Two-electron density-matrix bounds for singlet AlN, (8e, 8o)

The bond length is set to 1.67 Å. H is the Coulomb Hamiltonian of 8 electrons in the 8 natural orbitals of a ¹A₁ CASSCF/cc-pVDZ solution, with 6 inner orbitals (4 a₁, 1 b₁, 1 b₂) kept full. This finite model is defined by its integrals in double precision, and its lower bounds say nothing about the continuum.

Orbitals (C2v labels; main atomic weights):
1 (a₁): σ; N 2s 74%, Al 3s 13%
2 (b₁), 3 (b₂): π; N 2p 72%, Al 3p 27%
4 (a₁): σ; Al 3s 47%, N 2p 35%
5 (a₁): mixed σ; N 2p 53%, Al 3s 25%
6 (b₁), 7 (b₂): π*; Al 3p 66%, N 2p 27%
8 (a₁): σ*; Al 3p 52%, N 2s 13%, non-valence 13%

The determinant Φ with occupations |22220000⟩ lies at −296.1265 hartree. E is H's lowest singlet eigenvalue, in millihartree (mEh) from there, and −E will be called the correlation energy. How closely does each positivity condition bound E, and what does it forbid?

Energy bounds are rounded outwards (lower ones down, upper ones up). The gaps and percentages that follow come from the printed numbers, and are rounded down where marked ≥.

⟨H⟩ is linear in the one- and two-electron density matrices (the moments), so its minimum under conditions that every state obeys is a lower bound, here certified in interval arithmetic. The minimizing moments are called the optimum. With annihilators a, occupations n = a†a and their total N, ⟨B†B⟩ ≥ 0 for any linear combination B of monomials aa (D), a†a† (Q) or a†a (G). For aaa (T1) or a†aa (T2), the three-electron terms cancel in ⟨B†B + BB†⟩ ≥ 0. The moments are spin-invariant, and obey the sum rules ⟨X(N − 8)⟩ = ⟨XS_z⟩ = 0 for X = 1 or a†a. So the 8 electrons form 10 singlet and 18 triplet pairs, as do the 8 holes. The 352 distinct moments fill blocks of these sizes.
operators | A₁ | A₂ | B₁ | B₂
D, Q, spin 0 | 16 | 4 | 8 | 8
D, Q, spin 1 | 8 | 4 | 8 | 8
G, spin 0 | 24 | 8 | 16 | 16
G, spin 1 | 24 | 8 | 16 | 16
T1, spin 1/2 | 52 | 32 | 42 | 42
T1, spin 3/2 | 12 | 16 | 14 | 14
T2, spin 1/2 | 160 | 96 | 128 | 128
T2, spin 3/2 | 64 | 48 | 56 | 56

H couples Φ by V = 165 mEh to a function with occupations |22202000⟩ that lies Δ = 322 above it, so those two alone reach about Δ/2 − √(V² + Δ²/4) = −70. Full CI (492 ¹A₁ functions) gives a state Ψ with the leading weights |22220000⟩ 0.792, |22202000⟩ 0.082, |22111010⟩ 0.023, |21211100⟩ 0.023, |21120110⟩ 0.014, |22020020⟩ 0.013 and occupations 1.981, 1.908, 1.908, 1.747, 0.255, 0.092, 0.092, 0.017. Ψ proves E ≤ −207.06 and is numerically exact, so a lower bound's gap to that is its own slack. Among cheaper upper bounds, CISD (51 functions) gives −172, CISDT (159 functions) gives −179 and CISDTQ (333 functions) gives −203.9.

In the ladder, Pauli caps each spin orbital at one electron. An eigenvalue is the least value of a condition's mean square over B with coefficients of norm 1, and the last column has those below −10⁻⁵ of the next two conditions, at each optimum.
conditions | E ≥ | gap | gap over −E | seconds | eigenvalues
D | −3999 | 3791.94 | 1831% | 0.05 | Q −2.9, G −12
D+Pauli | −2901 | 2693.94 | 1301% | 0.06 | Q −1.0, G −3.6
DQ | −1746 | 1538.94 | 743% | 0.07 | G −3.0, T1 −0.50
DG | −272.3 | 65.24 | 32% | 0.1 | Q −0.23, T1 −0.23
DQG | −239.5 | 32.44 | 16% | 0.1 | T1 −0.029, T2 −0.038
DQG+T1 | −224.10 | 17.04 | 8.2% | 0.3 | T2 −0.012
DQG+T2 | −209.52 | 2.46 | 1.2% | 1.4 | T1 −0.00035
DQG+T1+T2 | −209.51 | 2.45 | 1.2% | 1.7 | –

D alone lets orbital 1 [σ] hold 3.47 electrons, and Pauli closes 29% of the D gap.

The D+Pauli optimum violates Q, for example on orbitals 1, 4 [σ]. Take B₁ = a†₁↑a†₁↓ and B₂ = a†₄↑a†₄↓.
rounded mean of | Ψ | D+Pauli
B₁†B₁ = (1−n₁↑)(1−n₁↓) = 1 − n₁↑ − n₁↓ + n₁↑n₁↓ | 0.003 | 0.385
B₂†B₂ = (1−n₄↑)(1−n₄↓) = 1 − n₄↑ − n₄↓ + n₄↑n₄↓ | 0.099 | 0.066
B₁†B₂ = a₁↓a₁↑a†₄↑a†₄↓ = a†₄↑a†₄↓a₁↓a₁↑ | 0.009 | −1.080
In the last column the cross term's size exceeds the Cauchy–Schwarz limit √(0.385×0.066) = 0.159. For B = B₁ + B₂, ⟨B†B⟩ = 0.385 + 0.066 − 2×1.080 = −1.709, against 0.120 in Ψ. In all, Q closes 43% of the D+Pauli gap. Imposing this 2×2 block alone gives E ≥ −2862, or 3.4% of the gain from Q. All of Q on these 2 orbitals gives E ≥ −2861, or 3.5% of that gain.

The DQ optimum violates G, for example on orbitals 2 [π] and 6 [π*]. Take B₁ = a†₆↑a₂↓ and B₂ = a†₂↑a₆↓.
rounded mean of | Ψ | DQ
B₁†B₁ = n₂↓(1−n₆↑) = n₂↓ − n₂↓n₆↑ | 0.933 | −0.290
B₂†B₂ = (1−n₂↑)n₆↓ = n₆↓ − n₂↑n₆↓ | 0.025 | −0.290
B₁†B₂ = a†₂↓a₆↑a†₂↑a₆↓ = −a†₂↑a†₂↓a₆↓a₆↑ | 0.128 | 1.210
The last column's −0.290 for B₁ is already impossible, and the cross term makes it worse. For B = B₁ − B₂, ⟨B†B⟩ = −0.290 − 0.290 − 2×1.210 = −3.000, against 0.702 in Ψ. In all, G closes 98% of the DQ gap. Imposing this 2×2 block alone gives E ≥ −1645, or 6.7% of the gain from G. All of G on these 2 orbitals gives E ≥ −1599, or 9.8% of that gain.

The DG optimum violates Q, for example on orbitals 2, 3 [π]. Take B₁ = a†₃↑a†₃↓ and B₂ = a†₂↑a†₂↓.
rounded mean of | Ψ | DG
B₁†B₁ = (1−n₃↑)(1−n₃↓) = 1 − n₃↑ − n₃↓ + n₃↑n₃↓ | 0.021 | 0.005
B₂†B₂ = (1−n₂↑)(1−n₂↓) = 1 − n₂↑ − n₂↓ + n₂↑n₂↓ | 0.021 | 0.005
B₁†B₂ = a₃↓a₃↑a†₂↑a†₂↓ = a†₂↑a†₂↓a₃↓a₃↑ | 0.004 | −0.100
In the last column the cross term's size exceeds the Cauchy–Schwarz limit √(0.005×0.005) = 0.005. For B = B₁ + B₂, ⟨B†B⟩ = 0.005 + 0.005 − 2×0.100 = −0.190, against 0.050 in Ψ. In all, Q closes 50% of the DG gap. Imposing this 2×2 block alone gives E ≥ −269.6, or 8.2% of the gain from Q. All of Q on these 2 orbitals gives E ≥ −267.0, or 16% of that gain.

The DQG optimum violates T1, for example on orbitals 4 [σ] and 5 [mixed σ]. For B = a₅↓a₅↑a₄↑ (braces are anticommutators), {B†, B} = n₄↑n₅↑n₅↓ + (1−n₄↑)(1−n₅↑)(1−n₅↓) = 1 − n₄↑ − n₅↑ − n₅↓ + n₄↑n₅↑ + n₄↑n₅↓ + n₅↑n₅↓ has the mean 0.007 in Ψ, but −0.015 in that optimum. In all, T1 closes 47% of the DQG gap. Imposing this inequality alone gives E ≥ −239.3, or 1.3% of the gain from T1. All of T1 on these 2 orbitals gives E ≥ −239.3, or 1.3% of that gain.

The DQG optimum violates T2, for example on orbitals 3 [π], 5 [mixed σ] and 7 [π*]. For B = a†₅↓a₇↑a₃↑, {B†, B} = n₃↑(1−n₅↓)n₇↑ + (1−n₃↑)n₅↓(1−n₇↑) = n₅↓ − n₃↑n₅↓ + n₃↑n₇↑ − n₅↓n₇↑ has the mean 0.005 in Ψ, but −0.010 in that optimum. In all, T2 closes 92% of the DQG gap. Imposing this inequality alone gives E ≥ −239.3, or 0.7% of the gain from T2. All of T2 on these 3 orbitals gives E ≥ −239.3, or 0.7% of that gain.

The DQG+T1 optimum violates T2, for example on orbitals 2, 3 [π], 4 [σ] and 6 [π*]. Take B₁ = a†₃↓a₃↑a₂↑, B₂ = a†₄↓a₄↑a₂↑ and B₃ = a†₆↓a₆↑a₂↑.
rounded mean of | Ψ | DQG+T1
{B₁†, B₁} = n₂↑n₃↑(1−n₃↓) + (1−n₂↑)(1−n₃↑)n₃↓ = n₃↓ + n₂↑n₃↑ − n₂↑n₃↓ − n₃↑n₃↓ | 0.0194 | 0.0246
{B₂†, B₂} = n₂↑n₄↑(1−n₄↓) + (1−n₂↑)(1−n₄↑)n₄↓ | 0.0155 | 0.0161
{B₃†, B₃} = n₂↑n₆↑(1−n₆↓) + (1−n₂↑)(1−n₆↑)n₆↓ | 0.0126 | 0.0126
{B₁†, B₂} = [n₂↑ + (1−n₂↑)]a†₃↑a†₄↓a₄↑a₃↓ = a†₃↑a†₄↓a₄↑a₃↓ | −0.0115 | −0.0180
{B₁†, B₃} = [n₂↑ + (1−n₂↑)]a†₃↑a†₆↓a₆↑a₃↓ = a†₃↑a†₆↓a₆↑a₃↓ | 0.0030 | 0.0070
{B₂†, B₃} = [n₂↑ + (1−n₂↑)]a†₄↑a†₆↓a₆↑a₄↓ = a†₄↑a†₆↓a₆↑a₄↓ | 0.0027 | 0.0047
For B = B₁ + B₂ − B₃, the last column gives ⟨B†B + BB†⟩ = 0.0246 + 0.0161 + 0.0126 − 2×0.0180 − 2×0.0070 − 2×0.0047 = −0.0061, against 0.0131 in Ψ. In all, T2 closes 86% of the DQG+T1 gap. Imposing this 3×3 block alone gives E ≥ −224.01, or 0.6% of the gain from T2. All of T2 on these 4 orbitals gives E ≥ −224.00, or 0.7% of that gain.

The optima's moments, here and above, are uncertified. In this selection, n with no arrow counts both spins, and S is an orbital's spin.
rounded mean of | Ψ | DQG+T1+T2 | DQG+T1 | DQG | DQ
n₁ | 1.981 | 1.980 | 1.975 | 1.970 | 1.000
n₂, n₃ | 1.908 | 1.901 | 1.865 | 1.850 | 1.000
n₄ | 1.747 | 1.743 | 1.737 | 1.737 | 1.000
n₅ | 0.255 | 0.263 | 0.333 | 0.355 | 1.000
n₆, n₇ | 0.092 | 0.097 | 0.101 | 0.103 | 1.000
n₈ | 0.017 | 0.019 | 0.023 | 0.030 | 1.000
a†₅↑a†₅↓a₄↓a₄↑ | −0.280 | −0.280 | −0.270 | −0.276 | −0.119
a†₆↑a†₆↓a₂↓a₂↑ | −0.128 | −0.130 | −0.137 | −0.129 | −1.210
a†₅↑a†₅↓a₂↓a₂↑ | −0.035 | −0.037 | −0.007 | −0.005 | 1.138
S₂·S₆ | −0.019 | −0.018 | −0.020 | −0.020 | 1.065
S₅·S₆ | −0.017 | −0.019 | −0.025 | −0.033 | 0.000

So −209.51 ≤ E ≤ −207.06. CISD provably holds at least 172/239.5 ≥ 71.8% of the correlation energy by DQG, and 172/209.51 ≥ 82.0% by DQG+T1+T2.